Can HeH₂³⁺ as a bent triatomic hold together at any size?

Nuclei 1–3, of charges 2, 1, 1, are fixed in the xy plane with R₁₂ = a, R₂₃ = a and an angle of 120° at 2, which the x axis bisects. An electron in ℝ³, at distances r₁, r₂, r₃ from them, has H = −½Δ − 2/r₁ − 1/r₂ − 1/r₃ in atomic units. Does its ground energy E(a), plus the nuclear repulsion, ever fall below He⁺'s −2? If the charges are multiplied by t, below which t* does some size fall under the scaled atom's −2t²?

Bounds are rounded outwards (lower ones down, upper ones up), with coefficients of −1/a² rounded up and sizes after "up to" rounded down. The gap comes from the printed bounds.

The point group is Cs, and no two sites are equivalent. The repulsion is u/a with u = 3/1 + 2/1.73, which with exact distances is between 4.15 and 4.16. So HeH₂³⁺ can be bound only where B = a(−2 − E) exceeds u.

Large a. For any vector field F, ‖∇ψ + Fψ‖² ≥ 0 shows that E is above the least value of W = potential + ½div F − ½F². Take F radial, of size Z(1 − r²/(0.5a)²), within 0.5a of each nucleus Z, and zero elsewhere. There the other charges Z′, at distances xa, attract by at most Φ/a + Gr/a², with Φ = Σ Z′/x and G = Σ Z′/(x(x − 0.5)). So W ≥ −Z²/2 − Φ/a − Gr/a² + (Z²r²/2 − 2Zr)/(0.5a)². Minimizing over r leaves −Z²/2 − Φ/a − (2 + 0.25G/Z)²/(0.5a²). Outside, W is harmonic, and it jumps up on leaving a sphere, so it is no lower. With exact distances and Φ and G rounded up, E is above the least of these:
site 1: Φ = 1/1 + 1/1.73 ≈ 1.58 and G = 1/(1×0.5) + 1/(1.73×1.23) ≈ 2.47, giving −2 − 1.58/a − 10.7/a²;
site 2: Φ = 3/1 ≈ 3 and G = 3/(1×0.5) ≈ 6, giving −0.5 − 3/a − 24.5/a²;
site 3: Φ = 1/1 + 2/1.73 ≈ 2.16 and G = 1/(1×0.5) + 2/(1.73×1.23) ≈ 2.94, giving −0.5 − 2.16/a − 15/a².

Small a. E rises with a (Lieb–Simon) from the united atom's −8, so B ≤ u up to a = 4.15/6 ≥ 0.69. Birman–Schwinger floors carry that on. They keep 4 shells of Sturmians a site, and overstate the attraction by giving all later shells the next one's strength, 1/5:
E(0.69) ≥ −4.42 covers a ≤ 4.15/2.42, so up to 1.7.
E(1.7) ≥ −3.12 covers a ≤ 4.15/1.12, so up to 3.7.
E(3.7) ≥ −2.89 covers a ≤ 4.15/0.89, so up to 4.6.
From 4.6 on, the large-a formula gives B ≤ 4.0 ≤ 4.15. So no size of this HeH₂³⁺ is bound. With 1, 2 and 3 shells the steps only get to 1.6, 2.6 and 3.6. It takes 3 steps with 4 shells (50 ms) and 3 steps with 6 shells (0.2 s).

Charges times t, at size a/t, have t² times the energy and t³ times the repulsion, so t* = sup B/u. (Below it the cluster beats one atom and bare nuclei, though it may still break up in other ways.) The floors below use 12 shells, or where starred Neumann bracketing with a sphere around each nucleus. Between rows E rises, and a²E lies above its chord, being a minimum of functions linear in a. That gives a ceiling on B throughout the stretch from the row before. The last column, from Gaussians, is uncertified.
a | E ≥ | B ≤ | B ≤, throughout | B ≈
0.25 | −6.342 | 1.09 | 1.50 | 1.09
0.5 | −5.029 | 1.52 | 1.52 | 1.51
0.75 | −4.228 | 1.68 | 1.68 | 1.67
1 | −3.710 | 1.71 | 1.74 | 1.71
1.25 | −3.361 | 1.71 | 1.74 | 1.69
1.5 | −3.119 | 1.68 | 1.72 | 1.67
2 | −2.826 | 1.66 | 1.74 | 1.62
2.5 | −2.662 | 1.66 | 1.71 | 1.60
3 | −2.562 | 1.69 | 1.72 | 1.59
4 | −2.447 | 1.79 | 1.89 | 1.58
5 | −2.388 | 1.94 | 2.00 | 1.58
6 | −2.357 | 2.15 | 2.17 | 1.58
7.5 | −2.324* | 2.43 | 2.50 | 1.58
10 | −2.221* | 2.21 | 2.68 | 1.58
Beyond 10, the large-a formula gives B ≤ 2.65. At a = 1 a Sturmian trial function has E ≤ −3.699, so B reaches 1.69. The ceiling 2.68 comes from 7.5 ≤ a ≤ 10, where B is really about 1.58, so most of the slack there is in the floors. So 1.69/4.16 ≤ t* ≤ 2.68/4.15, or t* is in [0.406, 0.646], a gap of 59% of the lower end.